Lowest level of a quantum-well structure with 200 meV barriers

In this cross-section the outer rectangles reach to infinity. The inner columns are 4, 8 and 3 nm wide, and the inner rows, from the top, 4 and 4 nm high.

  1    2    3   [4]   5
  6   [7]  [8]  [9]  10
 11   12  [13] [14] [15]
 16   17   18   19   20

Brackets mark the well material, with V = 0 and effective mass m = 0.1. Elsewhere V = 200 meV and m = 0.1. Bound the lowest level E of −∇·c∇ + V in the plane, where c = (38.1/m) meV·nm², and its binding energy below the continuum of the quantum wells. Where is the coarse lower bound's slack?

Bounds, including those on the binding energy, are rounded outwards (lower ones down, upper ones up). Gaps and binding energies come from the printed bounds.

In meV and nm, c = 381.0 throughout. Motion along any one column or row costs at least that line's one-dimensional lowest level ε.

line | well widths | ε ≥
column 1, 6, 11, 16 | no well | 200
column 2, 7, 12, 17 | 4 nm | 77.2
column 3, 8, 13, 18 | 8 nm | 32
column 4, 9, 14, 19 | unbounded | 0
column 5, 10, 15, 20 | 4 nm | 77.2
row 1, 2, 3, 4, 5 | 3 nm | 101.9
row 6, 7, 8, 9, 10 | 15 nm | 11.8
row 11, 12, 13, 14, 15 | unbounded | 0
row 16, 17, 18, 19, 20 | no well | 200

The outermost lines put the continuum's edge between 77.2121 and 77.2122. With ε as the potential along the other axis, and c throughout, the adiabatic bound is E ≥ 36.9 by columns and 34.3 by rows. Hard walls around an 11×8 nm rectangle give E ≤ 381.0×185π²/7744 ≤ 89.9, too high to show binding.

Hersch's method gives each shared border its own number p, and adds p∫ψ² over that border to the energy on one side and −p∫ψ² on the other, which changes nothing in total. Each rectangle then separates into intervals with these Robin coefficients at their ends (c∂ψ/∂n + pψ = 0), and E is at least the lowest rectangle's level. The table gives each interval's two coefficients and its ground state, with rounded constants and coordinates measured within the rectangle, and adds up the exact levels, each rounded down.

rectangle | x ends: ground state | y ends: ground state | level ≥
1 | (open, −201): exp(0.528x) | (−136, open): exp(−0.357y) | 200 − 106.1 − 48.6 = 45.3
2 | (201, −32): sin(0.203x + 0.37) | (−255, open): exp(−0.669y) | 200 + 15.6 − 170.7 = 44.9
3 | (32, −68): cosh(0.186x + 0.49) | (−232, open): exp(−0.609y) | 200 − 13.2 − 141.3 = 45.5
4 | (68, 234): cos(0.443x − 0.38) | (−106, open): exp(−0.278y) | 74.7 − 29.5 = 45.2
5 | (−234, open): exp(−0.614x) | (−64, open): exp(−0.168y) | 200 − 143.8 − 10.8 = 45.4
6 | (open, −283): exp(0.743x) | (140, 136): cos(0.380y − 0.77) | 200 − 210.3 + 55.1 = 44.8
7 | (283, −106): sinh(0.239x + 0.33) | (126, 255): sin(0.420(4−y) + 0.56) | −21.8 + 67.0 = 45.2
8 | (106, 25): sin(0.172x + 0.55) | (8, 232): sin(0.297(4−y) + 0.45) | 11.3 + 33.5 = 44.8
9 | (−25, 202): sin(0.284(3−x) + 0.49) | (−14, 106): cos(0.194y + 0.19) | 30.7 + 14.3 = 45.0
10 | (−202, open): exp(−0.530x) | (−129, 64): cosh(0.353(4−y) + 0.52) | 200 − 107.1 − 47.6 = 45.3
11 | (open, −198): exp(0.520x) | (130, −140): cosh(0.369y + 1.6) | 200 − 102.9 − 51.9 = 45.2
12 | (198, −209): cosh(0.549x + 1.8) | (155, −126): sinh(0.325y + 1.1) | 200 − 114.9 − 40.4 = 44.7
13 | (209, 35): sin(0.205x + 0.36) | (254, −8): sin(0.276y + 0.39) | 15.9 + 28.9 = 44.8
14 | (−35, 88): sin(0.148(3−x) + 0.57) | (248, 14): sin(0.311y + 0.45) | 8.3 + 36.7 = 45.0
15 | (−88, open): exp(−0.231x) | (234, 129): cos(0.415y − 0.98) | −20.4 + 65.6 = 45.2
16 | (open, −205): exp(0.538x) | (open, −130): exp(0.341y) | 200 − 110.4 − 44.4 = 45.2
17 | (205, −187): sinh(0.490x + 1.5) | (open, −155): exp(0.407y) | 200 − 91.5 − 63.1 = 45.4
18 | (187, 27): sin(0.193x + 0.38) | (open, −254): exp(0.667y) | 200 + 14.2 − 169.4 = 44.8
19 | (−27, 64): cos(0.137x + 0.48) | (open, −248): exp(0.651y) | 200 + 7.1 − 161.5 = 45.6
20 | (−64, open): exp(−0.168x) | (open, −234): exp(0.614y) | 200 − 10.8 − 143.8 = 45.4

Hence E ≥ 44.7, set by rectangle 12. Subdividing tightens this. Each row below uses the optimal p on its grid for the lower bound, and Rayleigh–Ritz with piecewise biquadratic functions for the upper one. Those end in exponential tails.

parts per inner side | per open side | numbers p | lower | upper | gap/binding | time
1 | 1 | 31 | 45.00 | 46.99 | 6.3% | 10 ms
2 | 2 | 142 | 45.38 | 45.74 | 1.1% | 30 ms
4 | 4 | 604 | 45.541 | 45.626 | 0.27% | 70 ms
8 | 8 | 2488 | 45.592 | 45.615 | 0.073% | 0.3 s
16 | 17 | 10676 | 45.6074 | 45.6127 | 0.017% | 1.5 s

It binds by 31.5994 to 31.6048 meV (the table divides by the first), where the adiabatic bound allows 40.4 and the certificate 32.6.

With undivided rectangles, the best p makes all 20 levels equal, and their Lagrange multipliers act as probabilities. On the best trial state the 20 inequalities have a total slack of 45.6127 − 45.00 ≈ 0.61. The shares, uncertified, are:

rectangle | multiplier | trial probability | slack
8 | 35.0% | 35.3% | 12.8%
13 | 31.5% | 32.3% | 6.6%
14 | 9.5% | 9.7% | 6.4%
9 | 9.5% | 9.4% | 8.3%
15 | 3.9% | 3.3% | 11.7%
3 | 2.0% | 2.1% | 17.7%
7 | 2.2% | 2.0% | 4.4%
4 | 2.0% | 1.5% | 7.9%
18 | 1.4% | 1.4% | 0.1%
10 | 1.1% | 1.2% | 14.6%
12 | 0.6% | 0.7% | 5.1%
20 | 0.3% | 0.2% | 0.5%
5 | 0.2% | 0.2% | 1.8%
2 | 0.2% | 0.1% | 1.4%
the other six together | 0.6% | 0.6% | 0.7%